Free energy of a spin-1 Heisenberg cluster of six sites

Quantum spins a, b, c, d, e, f of size 1 have H = ΣJ S·S′ = 2 (a·b + b·d + b·e) + a·c + b·c + c·d + c·e + c·f. With ħ and Boltzmann's constant 1, bound F = −T ln Z at T = 3.

Bounds are rounded outwards (lower ones down, upper ones up), and the gaps between them come from the printed numbers.

There are 3⁶ = 729 states. With X = S(S + 1) = 2, the means mₙ of Hⁿ over them are m₁ = 0, m₂ = ΣJ²XX′/3 = (3×4×2² + 5×2²)/3 = 68/3 and, with three triangles, abc, bcd and bce, m₃ = (2/3)ΣΠ(JX) − ΣJ³XX′/6 = (2/3)(3×16) − 116/6 = 38/3. Exact integer traces give the next ones as 12440/9, 12730/9, 357448/3, 3253502/27.

Adding angular momenta, 2 b·(a + d + e) ≥ −8 and c·(a + b + d + e + f) ≥ −6, so H ≥ −14. Parallel spins give the ceiling 11.

Z/729 is the mean over the spectrum of φ(x) = exp(−(1/3)x), whose derivatives alternate in sign. A Gauss, Radau or Lobatto rule replaces the spectrum by a few weighted nodes with the same first K moments. It fixes none, one or both of those two ends as nodes, and the others are the roots of an orthogonal polynomial. By Hermite's remainder it overestimates Z if it has a node at −14, and otherwise underestimates it.
K = 2: Radau gives (17/164) φ(−14) + (147/164) φ(34/21) ≈ 11.0233 + 0.5225, so F ≥ −27.114.
   Radau gives (363/431) φ(−68/33) + (68/431) φ(11) ≈ 1.674 + 0.004, so F ≤ −21.327.
K = 3: Lobatto gives 0.04754 φ(−14) + 0.8448 φ(−121/197) + 0.1077 φ(11) ≈ 5.056 + 1.037 + 0.003, so F ≥ −25.198.
   Gauss, from the roots of 102x² − 57x − 2312, gives 0.52929 φ(−4.4897) + 0.4707 φ(5.049) ≈ 2.3640 + 0.0875, so F ≤ −22.465.
K = 4: Radau, from the roots of 27717x² − 96888x − 496463, gives 0.020944 φ(−14) + 0.64437 φ(−2.8311) + 0.33469 φ(6.3267) ≈ 2.227 + 1.656 + 0.041, so F ≥ −23.877.
   Radau, from the roots of 28209x² + 112149x − 375826, gives 0.32643 φ(−6.1441) + 0.6119 φ(2.168) + 0.06171 φ(11) ≈ 2.531 + 0.297 + 0.002, so F ≤ −22.895.
K = 5: Lobatto, from the roots of 244299x² + 282723x − 3677674, gives 0.0108875 φ(−14) + 0.450025 φ(−4.5015) + 0.490055 φ(3.3442) + 0.0490329 φ(11) ≈ 1.1578 + 2.0179 + 0.1607 + 0.0013, so F ≥ −23.391.
   Gauss, from the roots of x³ − 0.412037x² − 60.7501x − 3.32715, gives 0.18987 φ(−7.5627) + 0.6270 φ(−0.05479) + 0.1831 φ(8.030) ≈ 2.3619 + 0.6386 + 0.0126, so F ≤ −23.083.
K = 6: Radau, from the roots of x³ − 4.0868x² − 47.904x + 62.495, gives 0.006214 φ(−14) + 0.30040 φ(−5.8759) + 0.5594 φ(1.216) + 0.1340 φ(8.747) ≈ 0.6608 + 2.1297 + 0.3730 + 0.0073, so F ≥ −23.237.
   Radau, from the roots of x³ + 5.65476x² − 36.6307x − 84.1545, gives 0.1084 φ(−8.743) + 0.5398 φ(−1.921) + 0.3147 φ(5.010) + 0.03710 φ(11) ≈ 1.999 + 1.024 + 0.059 + 0.001, so F ≤ −23.152.

Twenty traces took 0.4 s. Gaps are relative to −T ln 729 − F, which is 3.41 at the last row's midpoint, and K = 11 is skipped.
K | F ≥ | F ≤ | gap
6 | −23.237 | −23.152 | 2.5%
7 | −23.194 | −23.173 | 0.62%
8 | −23.1836 | −23.1790 | 0.13%
9 | −23.18102 | −23.18016 | 0.025%
10 | −23.18058 | −23.18042 | 0.0047%
12 | −23.1804748 | −23.1804710 | 0.00011%
13 | −23.18047234 | −23.18047189 | 1.3×10⁻⁵%
For the lower bound at K = 6, the bond-by-bond floor −22 gives −23.424, and the floor −12.01 from a certified diagonalization gives −23.209.

The susceptibility has χT = tr M²e^(−H/T)/Z, with M = ΣSᶻ. The same rules bound that trace, on the spectrum weighted by M², and it is divided by the opposite bound on Z. The mean of M² over all states is ΣX/3 = 4, that of M²H is (2/9)ΣJXX′ = 88/9, and higher powers of H give 3332/27, 6328/9, 80860/9, 5276152/81. With K = 12:
T | F ≥ | F ≤ | χT ≥ | χT ≤
12 | −80.027 | −80.026 | 3.297 | 3.298
6 | −41.358 | −41.357 | 2.798 | 2.799
3 | −23.181 | −23.180 | 2.222 | 2.223
3/2 | −15.757 | −15.753 | 1.832 | 1.841
3/4 | −13.53 | −13.35 | 1.41 | 2.49